Magnetization steps of spins 1 on a tetrahedron with a site inserted in each edge

All 10 sites have spin s = 1. H = Σ J Sᵢ·Sⱼ over 12 bonds:
J = 1 on 1–5, 1–6, 1–7, 2–5, 2–8, 2–9, 3–6, 3–8, 3–10, 4–7, 4–9, 4–10
Bound the lowest energy E(S) of each total spin. With M the total Sᶻ, which M are provably the ground state's in H − hM?

Bounds on E(S) are rounded outwards (lower ones down, upper ones up). Gaps, steps and percentages come from the printed numbers.

The polarized state has E(10) = 12×1 = 12. A magnon Σ uᵢS⁻ᵢ lowers this by ε if εuᵢ = Σⱼ J sⱼ(uᵢ − uⱼ). Here Σⱼ J sⱼ is 3 on {1,2,3,4} and 2 on {5…10}, which leads to ε(ε − 1)³(ε − 2)²(ε − 4)³(ε − 5) = 0. The largest ε is 5. With each spin split into 2s spins 1/2, magnons are bosons whose hard cores and SᶻSᶻ repulsion (J > 0) only raise the energy, so E(10 − k) ≥ 12 − 5k, and ε is the saturation field. A mode with this ε has u = 3 on {1,2,3,4} and −2 on {5…10}.

For S = 4, split H − 3M into solvable pieces and their symmetry images, whose minima add up to a lower bound. S(A) sums the spins on the sites A, and a ⊗ b → c gives the sizes of two spins and of their sum. M′ is a piece's own M:
  0.5 S₁·S₅ − 0.5M′ is least at 1 ⊗ 1 → 0: 0.5×(−2) − 0.5×0 = −1; likewise S₁·S₆, S₁·S₇, S₂·S₅, S₂·S₈, S₂·S₉, S₃·S₆, S₃·S₈, S₃·S₁₀, S₄·S₇, S₄·S₉ and S₄·S₁₀
  0.25 S₁·S(5,6) − 0.5M′ is least at 1 ⊗ 2 → 1: 0.25×(−3) − 0.5×1 = −1.25 [12 images]
Bonds in several pieces get their full J: 0.5 + 2×0.25 = 1 on 1–5 (and bonds equivalent by symmetry). The pieces' fields total 6×0.5 = 3 on every site. The sum is −12×1 − 12×1.25 = −27, so at M = S, E(S) ≥ −27 + 3S.

A moment bound minimizes ⟨H⟩ requiring only ⟨O†O⟩ ≥ 0 for spin polynomials O of a given degree (at degree 3, scalars and vectors on connected sites), and that S² acts as S(S+1) in the moments used. From degree 2 it also uses two facts about a sector's lowest state: ⟨[H, Sᵢ·Sⱼ×Sₖ]⟩ = 0, and ⟨[O, [H, O]]⟩ ≥ 0 for O = Σ c Sᵢ·Sⱼ. At S = 4 the sizes are 5 (<0.1 s), 69 (<0.1 s) and 185 (0.1 s) moments. Certified bounds on E(S), with the pieces retuned for each S:
S | multiplets | magnons ≥ | pieces ≥ | degree 1 ≥ | degree 2 ≥ | degree 3 ≥ | trial ≤
9 | 9 | 7.000 | 6.857 | −3.501 | 6.760 | 6.999 | 7.000
8 | 45 | 2.000 | 1.714 | −8.001 | 2.028 | 2.306 | 2.362
7 | 155 | −3.000 | −3.429 | −12.001 | −2.200 | −1.923 | −1.848
6 | 405 | −8.000 | −8.000 | −15.501 | −5.918 | −5.661 | −5.566
5 | 837 | −13.000 | −12.000 | −18.501 | −9.120 | −8.904 | −8.801
4 | 1398 | −18.000 | −15.000 | −21.001 | −11.798 | −11.635 | −11.541
3 | 1890 | −23.000 | −16.000 | −23.001 | −13.945 | −13.827 | −13.751
2 | 2025 | −28.000 | −16.000 | −23.165 | −15.490 | −15.426 | −15.413
1 | 1585 | −33.000 | −16.000 | −20.895 | −14.200 | −14.050 | −13.811
0 | 603 | −38.000 | −16.000 | −17.836 | −13.030 | −12.740 | −12.306

Relative to the spectrum's width, about 12 + 15.413 = 27.413, the worst gaps to the trial energies are 94% for magnons (at S = 0), 13% for pieces (at S = 0), 38% for degree 1 (at S = 9), 2.6% for degree 2 (at S = 0) and 1.6% for degree 3 (at S = 0).

M = S is lowest wherever its trial energy − hS is below the lower bound − hS′ of every other spin S′. That proves these steps below saturation:
  M = 2 between h = 0 and −13.827 + 15.413 = 1.586
  M = 3 between h = −13.751 + 15.426 = 1.675 and −11.635 + 13.751 = 2.116
  M = 4 between h = −11.541 + 13.827 = 2.286 and −8.904 + 11.541 = 2.637
  M = 5 between h = −8.801 + 11.635 = 2.834 and −5.661 + 8.801 = 3.14
  M = 6 between h = −5.566 + 8.904 = 3.338 and −1.923 + 5.566 = 3.643
  M = 7 between h = −1.848 + 5.661 = 3.813 and 2.306 + 1.848 = 4.154
  M = 8 between h = 2.362 + 1.923 = 4.285 and 7 − 2.362 = 4.638
  M = 9 between h = 7 − 2.306 = 4.694 and 12 − 7 = 5
The widest of these, at 1/5 of the full M, spans 32% of the saturation field. With the upper and lower bounds swapped, the same test shows that S = 0 and 1 are never lowest at any h ≥ 0. The graph is bipartite, so Lieb–Mattis gives S = 2 at h = 0 without any numerics.